The order of the levels of a Coulomb potential with a Gaussian core

In the continuum in three dimensions, H = −½∇² + V(r) in atomic units, with V(r) = −1/r + 0.5e^(−r²). A level's label starts with its number of radial nodes plus ℓ + 1. In what order do the lowest levels come, and how short a proof does each step have?

Bounds are rounded outwards (lower ones down, upper ones up), and each staircase's heights away from the curve that it bounds, sometimes with an extra margin. Gaps between levels come from the printed numbers.

At a fixed energy ε, w = √r times the radial function obeys w″ = Qw in the variable ln r, with Q = (ℓ + ½)² + 2r²(V − ε). By Sturm's theorem its zeros count the sector's levels below ε, and raising Q can only remove zeros. So a staircase above Q can prove that one level is below ε, and a staircase below Q that the next is above. The table lists consecutive levels from a validated integration, with the running number of states, not counting spin. It then gives the gap to the next level, between the middles of their intervals and relative to the lower one's binding energy, a separating ε, and the fewest steps found for the two staircases, with at most 60 each and round radii.

level | E between | states | gap | ε | steps
1s | −0.3842 and −0.3841 | 1 | 68% | −0.16 | 4 + 3
2p | −0.1221 and −0.1220 | 4 | 8.6% | −0.119 | 54 + 44
2s | −0.1116 and −0.1115 | 5 | 50% | −0.07 | 7 + 3
3d | −0.055535 and −0.055534 | 10 | 1.8% | – | none found
3p | −0.054563 and −0.054562 | 13 | 5.4% | – | none found
3s | −0.05160 and −0.05159 | 14 | 39% | −0.037 | 10 + 3
4f | −0.0312500 and −0.0312499 | 21 | 0.039% | – | none found
4d | −0.0312379 and −0.0312378 | 26 | 1.4% | – | none found
4p | −0.030816 and −0.030815 | 29 | – | – | –

Three of these pairs of staircases are written out below. On a step of height ±k², let a be k times its length in ln r. Then y = w′/w becomes k(y + k tanh a)/(k + y tanh a) for +k², and k(y − k tan a)/(k + y tan a) for −k². A finite first step starts w at y = k, and the last step adds a zero if it's entered with y < −k. A wall is an infinitely high step, which starts w at zero or ends the count. Each row gives the radius where a step ends, its height (proved in interval arithmetic), a, the new y and the zeros so far. The proof itself uses unrounded a and y.

For 1s < −0.16, Q = 0.25 − 2r + 0.32r² + r²e^(−r²), and a staircase above Q must give at least one zero:
r | height | a | y | zeros
1.35 | 0.26 | – | 0.5099 | 0
5.1 | −1.57 | 1.665 | −4.170 | 0
9.7 | 10.96 | 2.128 | 4.242 | 1
∞ | wall | – | – | 1

For 2p > −0.16, Q = 2.25 − 2r + 0.32r² + r²e^(−r²), and a staircase below Q must give no zeros:
r | height | a | y | zeros
1.3 | 0.502 | – | 0.7085 | 0
6.8 | −0.875 | 1.548 | −1.177 | 0
∞ | 3.446 | – | k ≈ 1.856 | 0

For 2s < −0.07, Q = 0.25 − 2r + 0.14r² + r²e^(−r²), and a staircase above Q must give at least two zeros:
r | height | a | y | zeros
0.37 | 0.26 | – | 0.5099 | 0
0.89 | −0.35 | 0.5193 | 0.1151 | 0
1.5 | −1.06 | 0.5374 | −0.4674 | 0
4.4 | −2.19 | 1.593 | 4.354 | 1
9.9 | −5.82 | 1.956 | −2.988 | 1
16 | 4.1 | 0.9720 | 13.86 | 2
∞ | wall | – | – | 2

For 3d > −0.07, Q = 6.25 − 2r + 0.14r² + r²e^(−r²), and a staircase below Q must give no zeros:
r | height | a | y | zeros
3.5 | 0.965 | – | 0.9823 | 0
13.5 | −0.893 | 1.276 | −0.4811 | 0
∞ | 4.764 | – | k ≈ 2.183 | 0

For 3s < −0.037, Q = 0.25 − 2r + 0.074r² + r²e^(−r²), and a staircase above Q must give at least three zeros:
r | height | a | y | zeros
0.265 | 0.3 | – | 0.5477 | 0
0.63 | −0.2 | 0.3873 | 0.2436 | 0
1.05 | −0.7 | 0.4274 | −0.1214 | 0
1.55 | −1.4 | 0.4608 | −0.7468 | 0
4.4 | −2.4 | 1.616 | 2.871 | 1
6.5 | −7.1 | 1.040 | −0.5874 | 1
20.5 | −9.6 | 3.559 | −2.141 | 2
25.5 | −2.6 | 0.3519 | −5.333 | 2
35 | 21 | 1.451 | 28.78 | 3
∞ | wall | – | – | 3

For 4f > −0.037, Q = 12.25 − 2r + 0.074r² + r²e^(−r²), and a staircase below Q must give no zeros:
r | height | a | y | zeros
7.4 | 1.5 | – | 1.225 | 0
22.5 | −1.27 | 1.253 | −0.5117 | 0
∞ | 4.71 | – | k ≈ 2.170 | 0